Density-matrix bounds for ClOF as F–O–Cl bends, (4e, 4o)

The model geometry is Cs, with these bond lengths in Å: O–F 1.40; Cl–O 1.69. Angle: Cl–O–F 107°. From there the angle F–O–Cl is set to θ = 90°, 105°, 120°, 135°, 150°, 165° and 180°. At each point H is the Coulomb Hamiltonian of 4 electrons in the 4 natural orbitals of a ¹A′ CASSCF/cc-pVDZ solution, with 15 inner orbitals (11 a′, 4 a″) kept full. This finite model is defined by its integrals in double precision, and its lower bounds say nothing about the continuum.

Orbitals at 105° (Cs labels; main atomic weights):
1 (a′): σ(Cl–O); O 2p 56%, Cl 3p 41%
2 (a′): σ(O–F); F 2p 55%, O 2p 44%
3 (a′): σ*(O–F); O 2p 45%, F 2p 39%
4 (a′): σ*(Cl–O); Cl 3p 49%, O 2p 38%

E(θ) is H's lowest singlet eigenvalue, in millihartree (mEh) from −633.585 hartree. The correlation energy will mean its depth below the restricted Hartree–Fock solution of H that is reached from Φ, the closed-shell determinant of these orbitals with most weight in that state. How do the lower bounds hold up along this path, and do MP2 or coupled cluster fall below them?

Energy bounds are rounded outwards (lower ones down, upper ones up), and MP2, CCSD and CCSD(T) energies towards E. The bounds' gaps, and the percentages that follow, come from the printed numbers, and are rounded up where marked ≤.

⟨H⟩ is linear in the one- and two-electron density matrices (the moments), so its minimum under conditions that every state obeys is a lower bound, here certified in interval arithmetic. The minimizing moments are called the optimum. With annihilators a, occupations n = a†a and their total N, ⟨B†B⟩ ≥ 0 for any linear combination B of monomials aa (D), a†a† (Q) or a†a (G). For aaa (T1) or a†aa (T2), the three-electron terms cancel in ⟨B†B + BB†⟩ ≥ 0. The moments are spin-invariant, and obey the sum rules ⟨X(N − 4)⟩ = ⟨XS_z⟩ = 0 for X = 1 or a†a.

Full CI gives the trial state Ψ (¹A′), which is numerically exact, so the gaps below are the lower bounds' own slack.
θ | natural occupations | weight of Φ | correlation energy | E ≤
90° | 1.94 1.91 0.09 0.06 | 0.93 | 98.1 | −80.098
105° | 1.94 1.91 0.09 0.06 | 0.93 | 96.8 | −97.444
120° | 1.94 1.91 0.09 0.06 | 0.93 | 97.3 | −88.541
135° | 1.94 1.90 0.10 0.06 | 0.92 | 99.8 | −64.077
150° | 1.93 1.88 0.13 0.06 | 0.91 | 104 | −28.404
165° | 1.92 1.85 0.16 0.06 | 0.89 | 110 | 15.753
180° | 1.90 1.65 0.37 0.08 | 0.78 | 128 | 64.622

Lower bounds, with each gap as a share of the correlation energy:
θ | DQ | DQG | DQG+T1 | DQG+T1+T2
90° | −235.5 (158%) | −83.44 (3.4%) | −80.872 (0.79%) | −80.323 (0.23%)
105° | −240.8 (148%) | −100.55 (3.2%) | −98.081 (0.66%) | −97.606 (0.17%)
120° | −224.0 (139%) | −91.49 (3.0%) | −89.041 (0.51%) | −88.640 (0.10%)
135° | −193.9 (130%) | −66.97 (2.9%) | −64.446 (0.37%) | −64.123 (0.046%)
150° | −153.7 (120%) | −31.38 (2.9%) | −28.720 (0.30%) | −28.411 (0.0067%)
165° | −104.0 (109%) | 12.52 (2.9%) | 15.435 (0.29%) | 15.752 (≤ 0.00091%)
180° | −31.8 (75%) | 60.78 (3.0%) | 64.326 (0.23%) | 64.621 (≤ 0.00079%)
mean seconds | 0.02 | 0.04 | 0.05 | 0.1

Next is the DQG optimum, uncertified. An eigenvalue is the least value of a condition's mean square over B with coefficients of norm 1 (– if above −10⁻⁵).
θ | DQG gap | largest difference from Ψ's occupations | T1 eigenvalue | T2 eigenvalue | gap closed by T1
90° | 3.342 | 0.0045 | −0.0053 | −0.0098 | 77%
105° | 3.106 | 0.0043 | −0.0048 | −0.0090 | 79%
120° | 2.949 | 0.0049 | −0.0044 | −0.0082 | 83%
135° | 2.893 | 0.0061 | −0.0044 | −0.0082 | 87%
150° | 2.976 | 0.0077 | −0.0051 | −0.0091 | 89%
165° | 3.233 | 0.0093 | −0.0067 | −0.012 | 90%
180° | 3.842 | 0.0066 | −0.011 | −0.019 | 92%

At 105°, Ψ has the leading weights |2200⟩ 0.930, |2020⟩ 0.037, |0202⟩ 0.022 (digits are occupations of that point's natural orbitals, in order). The DQG optimum violates T1, for example on orbitals 1 [σ(Cl–O)], 2 [σ(O–F)], 3 [σ*(O–F)] and 4 [σ*(Cl–O)]. Take B₁ = a₄↑a₂↓a₂↑ and B₂ = a₃↑a₂↑a₁↓ (braces are anticommutators).
rounded mean of | Ψ | DQG
{B₁†, B₁} = n₂↑n₂↓n₄↑ + (1−n₂↑)(1−n₂↓)(1−n₄↑) = 1 − n₂↑ − n₂↓ − n₄↑ + n₂↑n₂↓ + n₂↑n₄↑ + n₂↓n₄↑ | 0.0612 | 0.0595
{B₂†, B₂} = n₁↓n₂↑n₃↑ + (1−n₁↓)(1−n₂↑)(1−n₃↑) | 0.0008 | 0.0002
{B₁†, B₂} = −[n₂↑ + (1−n₂↑)]a†₂↓a†₄↑a₃↑a₁↓ = −a†₂↓a†₄↑a₃↑a₁↓ | −0.0069 | −0.0126
In the last column the cross term's size exceeds the Cauchy–Schwarz limit √(0.0595×0.0002) = 0.0034. For B = B₁ + 3B₂, ⟨B†B + BB†⟩ = 0.0595 + 9×0.0002 − 6×0.0126 = −0.0143, against 0.0270 in Ψ. Alone, this 2×2 block gives E ≥ −99.87, closing 22% of the gap.

That optimum also violates T2, for example on orbitals 1 [σ(Cl–O)], 2 [σ(O–F)], 3 [σ*(O–F)] and 4 [σ*(Cl–O)]. Take B₁ = a†₁↓a₄↓a₂↑ and B₂ = a†₂↓a₃↓a₂↑.
rounded mean of | Ψ | DQG
{B₁†, B₁} = (1−n₁↓)n₂↑n₄↓ + n₁↓(1−n₂↑)(1−n₄↓) = n₁↓ − n₁↓n₂↑ − n₁↓n₄↓ + n₂↑n₄↓ | 0.0622 | 0.0593
{B₂†, B₂} = n₂↑(1−n₂↓)n₃↓ + (1−n₂↑)n₂↓(1−n₃↓) | 0.0045 | 0.0035
{B₁†, B₂} = −[n₂↑ + (1−n₂↑)]a†₂↓a†₄↓a₃↓a₁↓ = −a†₂↓a†₄↓a₃↓a₁↓ | −0.0144 | −0.0193
In the last column the cross term's size exceeds the Cauchy–Schwarz limit √(0.0593×0.0035) = 0.0144. For B = B₁ + 3B₂, ⟨B†B + BB†⟩ = 0.0593 + 9×0.0035 − 6×0.0193 = −0.0250, against 0.0163 in Ψ. Alone, this 2×2 block gives E ≥ −100.23, closing 10% of the gap.

At 180°, where the DQG gap is largest in mEh, Ψ has the leading weights |2200⟩ 0.780, |2020⟩ 0.145, |1111⟩ 0.050. The DQG optimum violates T2, for example on orbitals 1 [σ(O–F, Cl–O)] and 3, 4 [σ*(O–F, Cl–O)]. Take B₁ = a†₁↑a₄↑a₃↑ and B₂ = a†₃↓a₄↑a₁↓.
rounded mean of | Ψ | DQG
{B₁†, B₁} = (1−n₁↑)n₃↑n₄↑ + n₁↑(1−n₃↑)(1−n₄↑) = n₁↑ − n₁↑n₃↑ − n₁↑n₄↑ + n₃↑n₄↑ | 0.787 | 0.797
{B₂†, B₂} = n₁↓(1−n₃↓)n₄↑ + (1−n₁↓)n₃↓(1−n₄↑) | 0.010 | −0.001
{B₁†, B₂} = [n₄↑ + (1−n₄↑)]a†₃↑a†₃↓a₁↓a₁↑ = a†₃↑a†₃↓a₁↓a₁↑ | −0.079 | −0.081
The last column's −0.001 for B₂ is already impossible, and the cross term makes it worse. For B = B₁ + 6B₂, ⟨B†B + BB†⟩ = 0.797 − 36×0.001 − 12×0.081 = −0.211, against 0.199 in Ψ. Alone, this 2×2 block gives E ≥ 61.54, closing 20% of the gap.

That optimum also violates T1, for example on orbitals 1 [σ(O–F, Cl–O)], 2 [nonbonding] and 3 [σ*(O–F, Cl–O)]. Take B₁ = a₂↑a₁↓a₁↑ and B₂ = a₃↓a₃↑a₂↑.
rounded mean of | Ψ | DQG
{B₁†, B₁} = n₁↑n₁↓n₂↑ + (1−n₁↑)(1−n₁↓)(1−n₂↑) = 1 − n₁↑ − n₁↓ − n₂↑ + n₁↑n₁↓ + n₁↑n₂↑ + n₁↓n₂↑ | 0.786 | 0.798
{B₂†, B₂} = n₂↑n₃↑n₃↓ + (1−n₂↑)(1−n₃↑)(1−n₃↓) | 0.009 | −0.001
{B₁†, B₂} = [n₂↑ + (1−n₂↑)]a†₁↑a†₁↓a₃↓a₃↑ = a†₁↑a†₁↓a₃↓a₃↑ | −0.079 | −0.081
The last column's −0.001 for B₂ is already impossible, and the cross term makes it worse. For B = B₁ + 6B₂, ⟨B†B + BB†⟩ = 0.798 − 36×0.001 − 12×0.081 = −0.210, against 0.162 in Ψ. Alone, this 2×2 block gives E ≥ 61.43, closing 17% of the gap.

MP2, CCSD (iterated from the CISD amplitudes) and CCSD(T) are floating-point values for the same H, on the restricted Hartree–Fock solution that Φ relaxes to. A value below a lower bound is marked with the first rung that shows it. Unmarked values lie above E.
θ | HOMO–LUMO gap (hartree) | MP2 | CCSD | CCSD(T)
90° | 0.93 | −51.9 | −79.42 | −79.77
105° | 0.92 | −68.3 | −96.85 | −97.17
120° | 0.87 | −58.1 | −87.97 | −88.28
135° | 0.80 | −31.3 | −63.46 | −63.80
150° | 0.72 | 8.0 | −27.63 | −28.08
165° | 0.62 | 57.9 | 16.93 | 16.16
180° | 0.44 | 128.2 | 67.0 | 63.83 < DQG+T1
CCSD(T) is below this H's exact energy at 180°, by at least 64.621 − 63.83 = 0.791 mEh (0.62% of the correlation energy).

One point's lower bound and another's upper bound enclose E(180°) − E(105°), which the trial energies put at 162.066.
conditions | at least | at most | width over that
DQG | 60.78 − (−97.444) = 158.224 | 64.622 − (−100.55) = 165.172 | 4.3%
DQG+T1 | 64.326 − (−97.444) = 161.77 | 64.622 − (−98.081) = 162.703 | 0.58%
DQG+T1+T2 | 64.621 − (−97.444) = 162.065 | 64.622 − (−97.606) = 162.228 | 0.10%
DQG proves that 105° is the lowest of these points in this orbital space, whereas DQ cannot rule out 90°, 120°, 135°, 150° or 165°.